The order of the low levels of LiH₂³⁺ (isosceles triangle with apex angle 30°, R = 1.25 bohr)

Two electrons move in the continuum around fixed nuclei: Li and H(2) are each a distance R from H(1), at an angle of 30°, where R = 1.25. In atomic units Ĥ = h₁ + h₂ + 1/r₁₂, with h = −∇²/2 − 3/r_Li − 1/r_H(1) − 1/r_H(2). Energies omit the nuclear repulsion, 3/0.647 + 1/1.25 + 3/1.25 ≈ 7.84. The point group is Cs, with Li at (0.31, 0, 0), H(1) at (−0.83, −0.50, 0) and H(2) at (−0.10, 0.50, 0). Levels are numbered 1¹A′, 2¹A′, … in each sector. How much of their order can be proved?

Bounds are rounded outwards (lower ones down, upper ones up). Gaps come from the printed numbers.

The states of h below −0.61 are counted by the eigenvalues above 1 of its Birman–Schwinger kernel. Expanding that in 1950 Sturmians, with a bound on the rest, shows that eigenvalue number 31 is at most 0.932, so there are only 30: 20×a′ + 10×a″. Gaussian orbitals |i⟩ approximate those, and 8×a′ + 4×a″ more allow for correlation. Bounds on their residuals prove h ≥ Σ eᵢ|i⟩⟨i| − 0.61(1 − P), where P projects on all 42. These are the main ones used below, with their radius about the centre of charge, their mean inverse distance from each kind of centre (which shows where they sit) and their e:

orbital | √⟨r²⟩ | ⟨1/r_Li⟩ | ⟨1/r_H(1)⟩ | ⟨1/r_H(2)⟩ | e
1a′ | 0.603 | 3.03 | 0.83 | 1.64 | −6.856
2a′ | 1.18 | 1.10 | 1.34 | 1.03 | −3.151
3a′ | 1.23 | 1.05 | 0.83 | 1.27 | −2.848
1a″ | 1.35 | 0.97 | 0.69 | 0.89 | −2.539
4a′ | 1.8 | 0.92 | 0.51 | 0.72 | −2.232
5a′ | 2.1 | 0.64 | 0.73 | 0.61 | −1.511

Without repulsion a configuration has its bare energy, the sum of its e. A state with an electron outside P is only known to lie above −6.856 − 0.61 = −7.466, a ceiling on every bound from these orbitals. Bazley's projection restores part of the repulsion: by Cauchy–Schwarz, 1/r₁₂ is at least the operator that is (Q r₁₂ Q)⁻¹ on a set Q of configurations and 0 elsewhere, so that replacement lowers every level. Here Q holds all 1764 products, and the true Ĥ in the same space gives upper bounds (20 s). Each gap is relative to the level's distance below the one-electron ion at −6.854.

level | leading configuration (uncertified) | its bare energy | lower | upper | gap
1¹A′ | (1a′)² 97% | −6.856 − 6.856 = −13.712 | −12.039 | −11.912 | 2.5%
1³A′ | 1a′ 2a′ 97% | −6.856 − 3.151 = −10.007 | −9.207 | −9.192 | 0.64%
2¹A′ | 1a′ 2a′ 89% | −6.856 − 3.151 = −10.007 | −9.056 | −9.008 | 2.2%
2³A′ | 1a′ 3a′ 96% | −6.856 − 2.848 = −9.704 | −8.864 | −8.848 | 0.80%
3¹A′ | 1a′ 3a′ 88% | −6.856 − 2.848 = −9.704 | −8.721 | −8.679 | 2.3%
1³A″ | 1a′ 1a″ 96% | −6.856 − 2.539 = −9.395 | −8.609 | −8.596 | 0.75%
1¹A″ | 1a′ 1a″ 92% | −6.856 − 2.539 = −9.395 | −8.519 | −8.493 | 1.6%
3³A′ | 1a′ 4a′ 96% | −6.856 − 2.232 = −9.088 | −8.423 | −8.410 | 0.84%
4¹A′ | 1a′ 4a′ 90% | −6.856 − 2.232 = −9.088 | −8.342 | −8.305 | 2.5%
4³A′ | 1a′ 5a′ 49% | −6.856 − 1.511 = −8.367 | −7.847 | −7.829 | 1.8%

The same calculation puts every other level at −7.817 or above, so exactly 5·1 + 5·3 = 20 states lie lower, counting each level's spin and spatial degeneracy. The proved order is 1¹A′ < 1³A′ < 2¹A′ < 2³A′ < 3¹A′ < 1³A″ < 1¹A″ < 3³A′ < 4¹A′ < 4³A′.

Separate Temple–Lehmann bounds with correlated Gaussians narrow 1¹A′ to [−11.9216688, −11.9216489], 1³A′ to [−9.19586, −9.19475] and 1³A″ to [−8.598933, −8.598473].

Where one configuration makes up at least half of both a triplet and a singlet of the same symmetry, the best of these enclosures test Hund's rule. The means are those of the pure configuration in each spin:

configuration | levels | ⟨r₁₂⟩ | ⟨1/r₁₂⟩ | singlet − triplet | lower level
1a′ 2a′ | 1³A′, 2¹A′ | 1.37, 1.24 | 0.851, 1.11 | [0.13875, 0.18786] | triplet
1a′ 3a′ | 2³A′, 3¹A′ | 1.33, 1.18 | 0.892, 1.13 | [0.127, 0.185] | triplet
1a′ 1a″ | 1³A″, 1¹A″ | 1.41, 1.29 | 0.846, 1.02 | [0.079473, 0.105933] | triplet
1a′ 4a′ | 3³A′, 4¹A′ | 1.66, 1.61 | 0.713, 0.872 | [0.068, 0.118] | triplet